Whole electrons as constraints: SiSe as its bond stretches, (8e, 7o)

The bond length is set to r = 2.07, 3, 3.5 and 4.1 Å. At each point H is the Coulomb Hamiltonian of 8 electrons in the 7 active orbitals of a ¹A₁ CASSCF/cc-pVDZ solution, with 20 inner orbitals (11 a₁, 1 a₂, 4 b₁, 4 b₂) kept full. This finite model is defined by its integrals in double precision, and its lower bounds say nothing about the continuum.

The active orbitals are rotated to diagonalize their Löwdin population on one side of the bond, A (Si), assigned to A if that exceeds ½, and made natural within each side. At 4.1 Å, A has orbitals 1, 2, 3 and 4 of these (C2v labels):
1 (a₁): Si 3sσ
2 (b₁): Si 3pπ
3 (b₂): Si 3pπ
4 (a₁): Si 3pσ
5 (a₁): Se 4pσ
6 (b₁): Se 4pπ
7 (b₂): Se 4pπ

E(r) is H's lowest singlet eigenvalue, in millihartree (mEh) from −2688.829 hartree, and the stretching energy is E(4.1 Å) − E(2.07 Å). Do the density-matrix lower bounds share out fractions of an electron, and what does it buy to forbid that?

Energy bounds are rounded outwards (lower ones down, upper ones up). The gaps and percentages that follow come from the printed numbers.

⟨H⟩ is linear in the one- and two-electron density matrices (the moments), so its minimum under conditions that every state obeys is a lower bound, here certified in interval arithmetic. The minimizing moments are called the optimum. With annihilators a, occupations n = a†a and their total N, ⟨B†B⟩ ≥ 0 for any linear combination B of monomials aa (D), a†a† (Q) or a†a (G). For aaa (T1) or a†aa (T2), the three-electron terms cancel in ⟨B†B + BB†⟩ ≥ 0. The moments are spin-invariant, and obey the sum rules ⟨X(N − 8)⟩ = ⟨XS_z⟩ = 0 for X = 1 or a†a.

A count K, meaning a sum of occupations with integer coefficients, has integer eigenvalues, so ⟨(K − j)(K − j − 1)⟩ ≥ 0 for every whole j. This cut is linear in the moments. It says that if ⟨K⟩ has the fractional part f, then K's variance is at least f(1 − f), where G only asks for 0.

Full CI gives a numerically exact trial state Ψ, and a stretching energy of 170.854 mEh. Each lower bound below is followed by its gap to the trial energy, as a share of that. N_A counts the active electrons on A, and is listed by its mean and variance (rounded and uncertified). A ! marks a variance that no state could have.
r | E ≤ | N_A in Ψ | E ≥ by DQG | its N_A | E ≥ by DQG+T1+T2 | its N_A
2.07 Å | 0.346 | 3.862, 0.691 | −6.34 (3.9%) | 3.870, 0.648 | −0.041 (0.23%) | 3.864, 0.685
3 Å | 107.79 | 3.843, 0.351 | 92.12 (9.2%) | 3.853, 0.283 | 104.73 (1.8%) | 3.847, 0.324
3.5 Å | 150.95 | 3.920, 0.188 | 134.56 (9.6%) | 3.897, 0.158 | 146.44 (2.6%) | 3.900, 0.171
4.1 Å | 171.20 | 3.984, 0.053 | 160.71 (6.1%) | 3.925, 0.066 ! | 168.52 (1.6%) | 3.928, 0.054 !
So at 4.1 Å, DQG and DQG+T1+T2 share the charge between the sides as no state or mixture of states could.

At 4.1 Å, Ψ has the leading weights |2110211⟩ 0.351, |2011121⟩ 0.289, |2101112⟩ 0.289, |2010221⟩ 0.015 (digits are occupations), and the mean occupations 1.97, 0.70, 0.70, 0.63, 1.38, 1.32, 1.32. The DQG optimum has 1.94, 0.67, 0.67, 0.64, 1.38, 1.35, 1.35. A search over coefficients 0 and ±1 now adds, at first one at a time, cuts that are violated by over 0.001 (n with no arrow counts both spins). Each line describes the optimum under the cuts above it, only the first few are shown, and a sum marked ≈ was taken before rounding. From DQG, each line's cut is the best of up to six tried, except an opening one for N_A.

From DQG, where E ≥ 160.71:
K = N_A = n₁ + n₂ + n₃ + n₄ has the mean 3.9249 and the variance 0.0663, below 0.9249×0.0751 = 0.0695 (in Ψ, 3.9843 and 0.0533). Imposing ⟨(K − 3)(K − 4)⟩ ≥ 0 gains next to nothing.
K = n₆ + n₇ − n₄↑ has the mean 2.371 and the variance 0.201, below 0.371×0.629 = 0.233 (in Ψ, 2.317 and 0.245). Imposing ⟨(K − 2)(K − 3)⟩ ≥ 0 gives E ≥ 160.85, with 1.3% of the gap closed so far.
K = n₁↑ + n₆↑ − n₁↓ has the mean 0.678 and the variance 0.205, below 0.678×0.322 = 0.218 (in Ψ, 0.658 and 0.226). Imposing ⟨K(K − 1)⟩ ≥ 0 gives E ≥ 160.98, with 2.6% of the gap closed so far.
K = n₁↑ + n₇↑ − n₁↓ has the mean 0.675 and the variance 0.198, below 0.675×0.325 = 0.219 (in Ψ, 0.658 and 0.226). Imposing ⟨K(K − 1)⟩ ≥ 0 gives E ≥ 161.49, with 7.4% of the gap closed so far.
K = n₁↑ + n₅↑ − n₁↓ has the mean 0.674 and the variance 0.195, below 0.674×0.326 = 0.220 (in Ψ, 0.692 and 0.214). Imposing ⟨K(K − 1)⟩ ≥ 0 gives E ≥ 162.63, with 18% of the gap closed so far.

From DQG+T1+T2, where E ≥ 168.52:
K = N_A = n₁ + n₂ + n₃ + n₄ has the mean 3.928 and the variance 0.054, below 0.928×0.072 = 0.067 (in Ψ, 3.984 and 0.053). Imposing ⟨(K − 3)(K − 4)⟩ ≥ 0 gives E ≥ 168.55, with 1.1% of the gap closed.

At 3 Å, the orbitals are 1 [Si 3sσ, a₁], 2 [Si 3pσ, a₁], 3 [Si 3pπ, b₁], 4 [Si 3pπ, b₂], 5 [Se 4pπ, b₁], 6 [Se 4pπ, b₂] and 7 [Se 4pσ, a₁], with the first 4 on A. Ψ has the leading weights |2101211⟩ 0.224, |2110121⟩ 0.224, |2011112⟩ 0.151, |2001212⟩ 0.093, and the mean occupations 1.96, 0.70, 0.59, 0.59, 1.42, 1.42, 1.31. The DQG optimum has 1.94, 0.68, 0.62, 0.62, 1.40, 1.40, 1.34.

From DQG, where E ≥ 92.12:
K = n₁↑ + n₃↓ − n₁↓ has the mean 0.3100 and the variance 0.2055, below 0.3100×0.6900 = 0.2139 (in Ψ, 0.2950 and 0.2112). Imposing ⟨K(K − 1)⟩ ≥ 0 gives E ≥ 92.33, with 1.3% of the gap closed.
K = n₁↑ + n₄↓ − n₁↓ has the mean 0.3111 and the variance 0.2050, below 0.3111×0.6889 = 0.2143 (in Ψ, 0.2950 and 0.2112). Imposing ⟨K(K − 1)⟩ ≥ 0 gives E ≥ 92.64, with 3.3% of the gap closed so far.

The lower bounds after up to 23 such cuts each (at most 12 a round), with the share of each gap that the cut for N_A alone closes, and that all of them close (– if the search found none violated by over 0.001 at the start, or there was no gap):
r | DQG and cuts | N_A alone | all cuts | DQG+T1+T2 and cuts | N_A alone | all cuts
2.07 Å | −6.34 (3.9%) | – | 0% | −0.041 (0.23%) | – | –
3 Å | 92.75 (8.8%) | – | 4.0% | 104.73 (1.8%) | – | –
3.5 Å | 136.11 (8.7%) | – | 9.5% | 146.44 (2.6%) | – | –
4.1 Å | 162.82 (4.9%) | 0% (E ≥ 160.71) | 20% | 168.55 (1.6%) | 1.1% (E ≥ 168.55) | 1.1%

At 4.1 Å, DQG with cuts (2.5 s, the whole search included) is still looser than DQG+T1+T2 without (0.6 s). In this orbital space the stretching energy is at least 160.71 − 0.346 = 160.364 mEh by DQG, and at least 168.55 − 0.346 = 168.204 by DQG+T1+T2 and cuts.